The critical coupling of a well with an algebraic tail in five dimensions

(a) A particle in five dimensions has H = p² − λv, with ħ = 1, v = y²(2 − y) and y = 1/(1 + r²). Enclose the coupling λ₁ above which it has a negative level.
(b) Enclose the coupling λ₁ above which it has a negative level with angular momentum ℓ = 3. The rest is as in (a).

Bounds are rounded outwards (lower ones down, upper ones up). Gaps and percentages come from the rounded numbers as printed.

(a) The lowest state f is radial. Here ∇²f = f″ + 4f′/r, with weight r⁴. Below, f, g, h and both sides of the rule for −∇² carry an unwritten factor y^(3/2), which gives the zero-energy decay. Let G invert f ↦ −∇²f; here −∇² takes yⁿ to (4n + 6)[(n + 5/2)yⁿ⁺² − nyⁿ⁺¹]. Then 1/λ₁ is the top eigenvalue of the positive Birman–Schwinger operator K = Gv. The trace of K is ∫rv dr/3 = 1/4, so λ₁ ≥ 4.

For f > 0 and g = Kf, −∇²g = vf, so Barta's inequality and the Rayleigh quotient of g give inf f/g ≤ λ₁ ≤ ∫vfg/∫vg². Integrals use ∫yⁿ⁺¹/∫yⁿ = (2n + 1)/(2(n + 3)) with that factor squared and the weight, in units of ∫y².

With f = 1, vf = 2y² − y³ and g = (1/35)h, where h = 4 − y.
  (4 − y)(f/g − 35/4) = 35y/4 ≥ 0
  ∫vfh = 8 − 3 + 7/24 = 127/24
  ∫vh² = 32 − 16 + 35/12 − 3/16 = 899/48
So λ₁ ≥ 35/4 = 8.75 and λ₁ ≤ 35·(127/24)/(899/48) = 8890/899 < 9.889.

With f = 4 − y, vf = 8y² − 6y³ + y⁴ and g = (1/945)h, where h = 404 − 150y + 15y².
  (404 − 150y + 15y²)(f/g − 28/3) = 28/3 + 455y − 140y² = y(455 − 140y) + 28/3 ≥ 0
  ∫vfh = 3232 − 1812 + 1246/3 − 45 + 495/256 = 1376461/768
  ∫vh² = 326432 − 202808 + 55545 − 32715/4 + 81675/128 − 10725/512 = 87862983/512
So λ₁ ≥ 28/3 > 9.333 and λ₁ ≤ 945·(1376461/768)/(87862983/512) < 9.870.

So 9.333 ≤ λ₁ ≤ 9.870, a gap of 5.4% of λ₁ itself. Numerically (uncertified) λ₁ ≈ 9.8655. On the same scale the lower bounds 4.000, 8.750 and 9.333 miss it by 59%, 11% and 5.4%, and the upper bounds 9.889 and 9.870 by 0.24% and 0.046%.

(b) Writing ψ = r³Yf(r), with Y a spherical harmonic, makes f a radial function in 11 dimensions, with ∇²f = f″ + 10f′/r and weight r¹⁰. Below, f, g, h and both sides of the rule for −∇² carry an unwritten factor y^(9/2), which gives the zero-energy decay. Let G invert f ↦ −∇²f; here −∇² takes yⁿ to (4n + 18)[(n + 11/2)yⁿ⁺² − nyⁿ⁺¹]. The trace of K is ∫rv dr/9 = 1/12, so λ₁ ≥ 12.

Integrals use ∫yⁿ⁺¹/∫yⁿ = (2n + 7)/(2(n + 9)) with that factor squared and the weight, in units of ∫y².

With f = 1, vf = 2y² − y³ and g = (1/429)h, where h = 8 − 3y.
  (8 − 3y)(f/g − 429/8) = 1287y/8 ≥ 0
  ∫vfh = 16 − 7 + 13/16 = 157/16
  ∫vh² = 128 − 80 + 143/8 − 45/32 = 2063/32
So λ₁ ≥ 429/8 > 53.6 and λ₁ ≤ 429·(157/16)/(2063/32) = 134706/2063 < 65.3.

So 53.6 ≤ λ₁ ≤ 65.3, a gap of 18% of λ₁ itself. Numerically (uncertified) λ₁ ≈ 64.69. On the same scale the lower bounds 12.0 and 53.6 miss it by 81% and 17%, and the upper by 0.94%.